A quantum dot of 20 unit cubes in two layers

Layer 1:
· · A B ·
C D E F G
· H I J K
L M · · ·

Layer 2:
· · · · ·
· N O P ·
· Q R S ·
· T · · ·

Layers are stacked along z, with x to the right and y up the page. Bound the lowest eigenvalue λ of the continuum −∇² in the union of A to T, with ψ = 0 on its surface. How much does λ rise when one cube is removed?

Bounds, including those on each rise, are rounded outwards (lower ones down, upper ones up). Gaps and rises come from the printed bounds.

Enlarging the dot lowers λ, so the enclosing 5×4×2 box gives λ ≥ π²(1/25 + 1/16 + 1/4) ≥ 3.479. The ball of the same volume 20, with a radius just under 1.6839, lies lower too (Faber–Krahn), so λ ≥ π²/1.6839² ≥ 3.480. Along a wall-to-wall chord of length ℓ, the kinetic energy is at least π²/ℓ² per unit probability. Summed over the axis-parallel chords through a point, 1/ℓ² is 1/25 + 1/9 + 1/4 = 361/900 in D, E and F; 1/16 + 1/9 + 1/4 = 61/144 in H, I and J; 1/9 + 1/9 + 1/4 = 17/36 in N and Q; 1/9 + 1/4 + 1/4 = 11/18 in M, O, P, R and S; 1/25 + 1/4 + 1 = 129/100 in G; 1/16 + 1/4 + 1 = 21/16 in K; and no less in A, B, C, L and T. So λ ≥ 361π²/900 ≥ 3.958.

A plane section, which costs at least its own lowest level (certified separately), can replace two of the chords. Each cube then pays for its section and for the chord normal to it.

normal | sections and their lower bounds | a cheapest cube | λ ≥
x | DHMNQT 3.56; AEIOR, BFJPS 4.69; GK 12.33; C, L 19.73 | D: 3.56 + π²/25 | 3.95
y | CDEFGNOP 3.43; HIJKQRS 3.49; LMT 9.58; AB 12.33 | D: 3.43 + π²/9 | 4.52
z | ABCDEFGHIJKLM 2.25; NOPQRST 3.47 | D: 2.25 + π²/4 | 4.71

The inscribed 3×2×2 box DEFHIJNOPQRS gives λ ≤ 11π²/18 ≤ 6.032. A better trial state mixes the normalized ground states of three boxes, each extended by zero: u₁ on DEFHIJNOPQRS (3×2×2, level 6.032), u₂ on ABEFIJ (2×3×1, level 13.44) and u₃ on DHMNQT (1×3×2, level 13.44). Where they overlap, (∫uᵢuⱼ, ∫∇uᵢ·∇uⱼ) is (0.394, 1.84) for u₁u₂; (0.290, 1.36) for u₁u₃. These are rounded to the safe side, and ψ = 50u₁ + 4u₂ + 3u₃ has ∫ψ² ≥ 2769.6 and ∫|∇ψ|² ≤ 16560, so λ ≤ 5.980.

Hersch's method gives each shared face its own number p, and adds p∫ψ² over that face to the energy on one side and −p∫ψ² on the other, which changes nothing in total. Each cube then separates into intervals with these Robin coefficients at their ends (∞ at walls), and λ is at least the lowest cube's level. The table gives each interval's two coefficients and its ground state, with rounded constants and coordinates measured within the cube, and adds up the exact levels, each rounded down.

cube | x ends: ground state | y | z | level ≥
A | (∞, 0.5): sin(1.84x) | (−2.8, ∞): sinh(2.78(1−y)) | (∞, ∞): sin(πz) | 3.37 − 7.72 + 9.86 = 5.51
B | (−0.5, ∞): sin(1.17(1−x)) | (−2.4, ∞): sinh(2.36(1−y)) | (∞, ∞): sin(πz) | 1.35 − 5.56 + 9.86 = 5.65
C | (∞, −3.7): sinh(3.70x) | (∞, ∞): sin(πy) | (∞, ∞): sin(πz) | −13.66 + 9.86 + 9.86 = 6.06
D | (3.7, −0.8): sinh(0.175x + 0.047) | (0.1, ∞): sin(1.63(1−y)) | (∞, 0.2): sin(1.69z) | −0.04 + 2.66 + 2.85 = 5.47
E | (0.8, 0.4): cos(1.03x − 0.66) | (0, 2.8): cos(1.17y) | (∞, 0.3): sin(1.74z) | 1.06 + 1.37 + 3.03 = 5.46
F | (−0.4, 2.7): sin(0.822(1−x) + 0.30) | (0.1, 2.4): sin(1.19(1−y) + 0.46) | (∞, 0.5): sin(1.84z) | 0.67 + 1.42 + 3.37 = 5.46
G | (−2.7, ∞): sinh(2.67(1−x)) | (0.3, ∞): sin(1.74(1−y)) | (∞, ∞): sin(πz) | −7.16 + 3.03 + 9.86 = 5.73
H | (∞, −0.3): sin(1.35x) | (2.1, −0.1): sin(1.02y + 0.45) | (∞, 0.1): sin(1.63z) | 1.82 + 1.04 + 2.66 = 5.52
I | (0.3, 0.5): cos(0.861x − 0.34) | (∞, 0): sin(πy/2) | (∞, −0.1): sin(1.50z) | 0.74 + 2.46 + 2.26 = 5.46
J | (−0.5, 2.5): sin(0.667(1−x) + 0.26) | (∞, −0.1): sin(1.50y) | (∞, 0.2): sin(1.69z) | 0.44 + 2.26 + 2.85 = 5.55
K | (−2.5, ∞): sinh(2.46(1−x)) | (∞, −0.3): sin(1.35y) | (∞, ∞): sin(πz) | −6.08 + 1.82 + 9.86 = 5.60
L | (∞, −3.7): sinh(3.70x) | (∞, ∞): sin(πy) | (∞, ∞): sin(πz) | −13.66 + 9.86 + 9.86 = 6.06
M | (3.7, ∞): sin(2.54(1−x)) | (∞, −2.1): sinh(2.03y) | (∞, 0.4): sin(1.79z) | 6.45 − 4.12 + 3.20 = 5.53
N | (∞, −0.6): sin(1.05x) | (0, ∞): cos(πy/2) | (−0.2, ∞): sin(1.43(1−z)) | 1.10 + 2.46 + 2.05 = 5.61
O | (0.6, 0.5): cos(1.00x − 0.54) | (0.1, ∞): sin(1.63(1−y)) | (−0.3, ∞): sin(1.35(1−z)) | 1.00 + 2.66 + 1.82 = 5.48
P | (−0.5, ∞): sin(1.17(1−x)) | (0.2, ∞): sin(1.69(1−y)) | (−0.5, ∞): sin(1.17(1−z)) | 1.35 + 2.85 + 1.35 = 5.55
Q | (∞, −0.2): sin(1.43x) | (2.4, 0): cos(1.13(1−y)) | (−0.1, ∞): sin(1.50(1−z)) | 2.05 + 1.27 + 2.26 = 5.58
R | (0.2, 0.4): cos(0.750x − 0.26) | (∞, −0.1): sin(1.50y) | (0.1, ∞): sin(1.63(1−z)) | 0.56 + 2.26 + 2.66 = 5.48
S | (−0.4, ∞): sin(1.26(1−x)) | (∞, −0.2): sin(1.43y) | (−0.2, ∞): sin(1.43(1−z)) | 1.59 + 2.05 + 2.05 = 5.69
T | (∞, ∞): sin(πx) | (∞, −2.4): sinh(2.36y) | (−0.4, ∞): sin(1.26(1−z)) | 9.86 − 5.56 + 1.59 = 5.89

Hence λ ≥ 5.46, set by E, F and I, which beats the planes' 4.71. Subdividing tightens this. Each row below uses the optimal p on its grid for the lower bound, and Rayleigh–Ritz with piecewise triquadratic functions for the upper one. Graded parts grow as 1:3:5 from both ends.

parts per side | numbers p | functions | lower | upper | gap/upper | time
1 | 31 | 67 | 5.52 | 5.81 | 5.0% | 20 ms
2 equal | 364 | 863 | 5.60 | 5.75 | 2.6% | 90 ms
4 equal | 3376 | 8479 | 5.659 | 5.726 | 1.2% | 0.9 s
4 graded | 3376 | 8479 | 5.676 | 5.722 | 0.80% | 0.9 s
6 graded | 11916 | 30527 | 5.695 | 5.719 | 0.42% | 9.4 s

Removing a cube can only raise λ. The same method encloses the new level, here for seven of the cubes, favouring the well-occupied ones, beside the (uncertified) probability that each held before. Rises are measured from [5.695, 5.719].

removed | probability | lower | upper | rise
D, which cuts off C | 4.9% | 6.473 | 6.565 | 13% to 16%
E | 16% | 8.80 | 9.08 | 53% to 60%
I | 14% | 8.57 | 8.89 | 49% to 57%
J | 5.4% | 6.507 | 6.606 | 13% to 16%
O | 14% | 8.60 | 8.87 | 50% to 56%
Q | 5.1% | 6.429 | 6.520 | 12% to 15%
R | 13% | 8.31 | 8.58 | 45% to 51%